Free energy of the spin-½ Heisenberg model in a field on the bilayer honeycomb lattice with two types of bond at T = 4

The infinite bilayer honeycomb lattice has sites A, B, C and D in each cell (x,y). With a bare letter meaning cell 0, the bonds of type 1 are the translates of A–C, A–C(−1,0), A–C(0,−1), B–D, B–D(−1,0) and B–D(0,−1); those of type 2 are the translates of A–B and C–D. Each site has Pauli matrices σ = (X, Y, Z), and H is the sum of σᵢ·σⱼ over bonds of type 1, −(1/2) σᵢ·σⱼ over bonds of type 2 and −2 Zᵢ over sites. Bound f = −T ln tr e^(−H/T) per site.

Bounds are rounded outwards (lower ones down, upper ones up). Gaps and their scale Δ come from the printed numbers, and Δ is rounded up.

Cover the lattice with copies of a tile of N sites. The product of their Gibbs states gives Nf ≤ −T ln tr e^(−H_tile/T) + ⟨cut bonds⟩ (Gibbs–Bogoliubov). For a lower bound, put bonds related by H's symmetries in one class, and divide each coupling in the tile by the share of its class that the tiles keep. H is then the mean of that tiling's symmetric images, and as f is concave in H, Nf is at least the scaled tile's free energy.

The tile 1 = A, 2 = B, 3 = C, 4 = D has these levels, with Sᶻ = ΣZᵢ/2.
total spin 0: −1 − 2√7, −1 + 2√7
total spin 1: −3, −1, 3
total spin 2: 1
These are without the field, which adds −4 Sᶻ.
The trace is 2e^(7/4) + e^(1.57) + e^(5/4) + 2e^(3/4) + 2e^(1/4) + … ≈ 30.032, and the cut bonds add 0.5481, so f ≤ −3.2652. Scaling 1–3, 2–4 by 3 makes the trace e^(4.53) + e^(11/4) + e^(9/4) + e^(7/4) + e^(5/4) + … ≈ 134.58, so f ≥ −4.9022.

These are the bounds from the tiles found to keep the most squared coupling, with times that leave out that search.
N | bonds kept | f ≥ | f ≤ | time
4 | 4 of 8 | −4.9022 | −3.2652 | 0.03 s
8 | 10 of 16 | −4.2171 | −3.3679 | 0.07 s
12 | 18 of 24 | −3.9243 | −3.4700 | 4 s

Now order the sites by y, then x, then letter. Give each a shield, a few earlier sites, and let h be its bonds to earlier sites plus its field. By strong subadditivity, f is at least the mean over sites of ⟨h⟩ − T[S(site and shield) − S(shield)]. Each term alone is at least −T ln λmax(R), where R is e^(−h/T) traced over the site.
A has the earlier neighbours C(−1,0), C(0,−1), and R has eigenvalues 2.255, 2.310, 2.900, 3.539. Its shield then grows by D(−1,0), D(0,−1), C(1,−1).
B has the earlier neighbours A, D(−1,0), D(0,−1), and R has eigenvalues 2.176, 2.315, 2.347, 2.428, 2.774, 3.145, 3.290, 3.954. Its shield then grows by D(1,−1), C(1,−1).
C has the earlier neighbour A, and R has eigenvalues 2.206, 2.788. Its shield then grows by C(1,−1), B, D(1,−1), C(−1,0).
D has the earlier neighbours C, B, and R has eigenvalues 2.172, 2.309, 2.631, 3.073. Its shield then grows by D(1,−1), C(1,−1), D(−1,0).
So −ln(3.539 × 3.954 × 2.788 × 3.073) gives f ≥ −4.79. The Markov entropy decomposition instead minimizes that mean over density matrices that agree wherever their images under H's symmetries overlap, with shields grown to k sites. Its gap to the best tiling's f ≤ −3.4700 is given relative to Δ = 0.901, the most that the best lower bound lets f lie below −T ln 2.
k | unknown averages | f ≥ | gap/Δ | time
1 | 27 | −3.8266 | 40% | 0.3 s
2 | 33 | −3.7435 | 30% | 0.2 s
3 | 90 | −3.6994 | 25% | 0.5 s
4 | 324 | −3.6834 | 24% | 2 s
5 | 1167 | −3.6731 | 23% | 11 s

These are some uncertified averages in the density matrices that attain those bounds, with a dash where none of them holds the sites.
average | k = 1 | k = 2 | k = 5
⟨XX⟩ on A, C | −0.323 | −0.296 | −0.264
⟨ZZ⟩ on A, C | −0.239 | −0.212 | −0.188
⟨XX⟩ on A, B | 0.194 | 0.186 | 0.109
⟨ZZ⟩ on A, B | 0.193 | 0.197 | 0.152
⟨Z⟩ on A | 0.215 | 0.223 | 0.232
⟨ZZ⟩ on C(−1,0), C(0,−1) | 0.312 | 0.171 | 0.103
⟨ZZ⟩ on A, D(−1,0) | −0.274 | −0.256 | 0.009
⟨ZZ⟩ on A, C(1,−1) | – | −0.264 | 0.022

With translations as the only lattice symmetry, k = 3 gives −3.7127. For comparison, the high-temperature series −T ln 2 − (71/16)T⁻¹ + (57/16)T⁻² + (2075/384)T⁻³ is no bound. It is set beside the bounds on f here.
T | k = 3 ≥ | tiles ≤ | series
16 | −11.355 | −11.304 | −11.352
8 | −6.049 | −5.944 | −6.034
4 | −3.700 | −3.470 | −3.575
2 | −2.988 | −2.487 | −2.039
1 | −3.012 | −2.208 | 3.835